Confining the equilibrium size of ¹Σ⁺ in two electrons on charges 5/4 and 1/2

Two electrons move in the continuum around fixed point charges: X(1) and X(2) are a distance R apart. In atomic units Ĥ = h₁ + h₂ + 1/r₁₂ + C/R, with h = −∇²/2 − (5/4)/r_X(1) − (1/2)/r_X(2). Here C/R is the centres' exact repulsion, so C is 0.625. The point group is C∞v, of whose rotations about the z axis only multiples of 45° are used to sort the states. E(R) is the lowest level in ¹Σ⁺ (totally symmetric). Where is its minimum?

Bounds are rounded outwards (lower ones down, upper ones up), and each chord's constant term comes from its rounded slope. Gaps and the percentage come from the printed numbers, and the gaps are rounded up.

At each size, h is replaced by certified lower bounds on its levels, and 1/r₁₂ by the smaller (Q r₁₂ Q)⁻¹ on a set Q of orbital pairs. That is Bazley's lower bound on E, and it also gives a ρ below the next level. A normalized ψ of K correlated Gaussians gives the upper bound λ, with residual r = (Ĥ − λ)ψ. For a shift c that makes Ĥ + c positive, (Ĥ − E)(Ĥ − ρ)/(Ĥ + c) ≥ 0. This weighted form of Temple's inequality puts E within the gap μ(ρ + c)/(ρ − λ) of λ, for a certified μ ≥ ⟨r|(Ĥ + c)⁻¹|r⟩, rounded up far enough to cover the rounding of λ. An uncertified scan with a small basis locates the well and guides the choice of sizes. At R = 1.52, where ρ = −0.831 and c = 3.929:

K | λ | weighted gap
8 | −1.123 | 0.0123·3.098/0.292 ≤ 0.131
16 | −1.1279 | 0.00190·3.098/0.2969 ≤ 0.0199
32 | −1.12867 | 0.000281·3.098/0.29767 ≤ 0.00293
64 | −1.128777 | 2.25×10⁻⁵·3.098/0.297777 ≤ 0.000235
128 | −1.1287856 | 1.64×10⁻⁶·3.098/0.2977856 ≤ 0.0000171
256 | −1.12878614 | 2.30×10⁻⁷·3.098/0.29778614 ≤ 0.00000240

The well's lowest upper bound is U = −1.12878614, at R = 1.52. Other sizes, each with its own c, can do with fewer Gaussians where they lie well above that:

R | Bazley | ρ | K | λ | weighted gap | best lower bound L | seconds
0.4 | −0.4470 | −0.006 | 8 | −0.414 | 0.00955·4.832/0.408 ≤ 0.114 | −0.4470 | 4.2
0.9 | −1.0767 | −0.704 | 32 | −1.05346 | 0.000244·3.502/0.34946 ≤ 0.00245 | −1.05591 | 4.8
1.2 | −1.1362 | −0.799 | 64 | −1.115632 | 2.00×10⁻⁵·3.381/0.316632 ≤ 0.000214 | −1.115846 | 5.7
1.37 | −1.1459 | −0.816 | 64 | −1.126380 | 2.07×10⁻⁵·3.148/0.310380 ≤ 0.000210 | −1.126590 | 6.2
1.45 | −1.1471 | −0.824 | 128 | −1.1282854 | 1.55×10⁻⁶·3.125/0.3042854 ≤ 0.0000160 | −1.1283014 | 8.9
1.49 | −1.1473 | −0.829 | 256 | −1.12868777 | 1.83×10⁻⁷·3.112/0.29968777 ≤ 0.00000191 | −1.12868968 | 27
1.507 | −1.1475 | −0.831 | 256 | −1.12876358 | 2.07×10⁻⁷·3.095/0.29776358 ≤ 0.00000216 | −1.12876574 | 31
1.515 | −1.1474 | −0.831 | 256 | −1.12878100 | 2.25×10⁻⁷·3.097/0.29778100 ≤ 0.00000235 | −1.12878335 | 25
1.52 | −1.1472 | −0.831 | 256 | −1.12878614 | 2.30×10⁻⁷·3.098/0.29778614 ≤ 0.00000240 | −1.12878854 | 28
1.532 | −1.1473 | −0.833 | 256 | −1.12878096 | 2.03×10⁻⁷·3.1/0.29578096 ≤ 0.00000213 | −1.12878309 | 33
1.54 | −1.1472 | −0.838 | 256 | −1.12876411 | 2.23×10⁻⁷·3.097/0.29076411 ≤ 0.00000238 | −1.12876649 | 25
1.558 | −1.1472 | −0.837 | 256 | −1.12868862 | 1.91×10⁻⁷·3.082/0.29168862 ≤ 0.00000202 | −1.12869064 | 26
1.6 | −1.1466 | −0.841 | 128 | −1.1283238 | 1.72×10⁻⁶·3.069/0.2873238 ≤ 0.0000184 | −1.1283422 | 10
1.69 | −1.1446 | −0.847 | 128 | −1.1267891 | 1.63×10⁻⁶·3.064/0.2797891 ≤ 0.0000179 | −1.1268070 | 11
1.9 | −1.1374 | −0.855 | 64 | −1.120431 | 2.33×10⁻⁵·3.037/0.265431 ≤ 0.000267 | −1.120698 | 5.1
2.4 | −1.1153 | −0.865 | 32 | −1.09888 | 0.000269·2.995/0.23388 ≤ 0.00345 | −1.10233 | 4.5
3.5 | −1.0786 | −0.881 | 32 | −1.05449 | 0.000288·2.981/0.17349 ≤ 0.00495 | −1.05944 | 3.5
6 | −1.0176 | −0.918 | 32 | −1.00030 | 0.000208·2.998/0.08230 ≤ 0.00758 | −1.00788 | 4.6
11 | −0.9838 | −0.920 | 8 | −0.965 | 0.00481·3.044/0.045 ≤ 0.326 | −0.9838 | 4.6

Scaling lengths by R turns R²Ĥ into a kinetic energy plus R times a fixed potential, so R²E is concave and lies above its chords. Between sizes a and b, R²(E − U) is therefore at least its own chord less |U|(R − a)(b − R). Give each size with L > U the reach w = R√((L − U)/|U|), rounded down. By Cauchy–Schwarz, E stays above U between two sizes whose reaches add up to more than the step between them:

R | L − U | w | w + next w, against the step
0.4 | 0.68178614 | 0.31 | 0.538 > 0.5
0.9 | 0.07287614 | 0.228 | 0.356 > 0.3
1.2 | 0.01294014 | 0.128 | 0.1884 > 0.17
1.37 | 0.00219614 | 0.0604 | 0.0904 > 0.08
1.45 | 0.00048474 | 0.03 | 0.0437 > 0.04
1.49 | 0.00009646 | 0.0137 | 0.0201 > 0.017
1.507 | 0.00002040 | 0.0064 | 0.00878 > 0.008
1.515 | 0.00000279 | 0.00238 | —
1.52 | −0.00000240 | no reach | —
1.532 | 0.00000305 | 0.00251 | 0.00893 > 0.008
1.54 | 0.00001965 | 0.00642 | 0.02072 > 0.018
1.558 | 0.00009550 | 0.0143 | 0.046 > 0.042
1.6 | 0.00044394 | 0.0317 | 0.1024 > 0.09
1.69 | 0.00197914 | 0.0707 | 0.2307 > 0.21
1.9 | 0.00808814 | 0.16 | 0.527 > 0.5
2.4 | 0.02645614 | 0.367 | 1.234 > 1.1
3.5 | 0.06934614 | 0.867 | 2.827 > 2.5
6 | 0.12090614 | 1.96 | 5.9 > 5
11 | 0.14498614 | 3.94 | —

For small R, uniting the centres and dropping the electrons' repulsion (1s², charge 7/4) gives E ≥ −3.0625 + 0.625/R, which is at least −0.98 up to R = 0.3. Its reach there is 0.108, and 0.418 > 0.1 joins it to R = 0.4. Over R ≤ 11, then, E is lowest between R = 1.515 and 1.532 (±0.56%), which proves a local minimum. The chords there, rounded down to R²E ≥ 2.60299557 − 3.42825567R and 2.62692192 − 3.44399669R, keep E above −1.1287896 and −1.1288034, so that minimum is in [−1.1288034, −1.12878614]. Reaching R = 11 from there costs at least 0.14498614. Bazley's bounds alone first exceed U at R = 0.9 and 2.4, going outwards.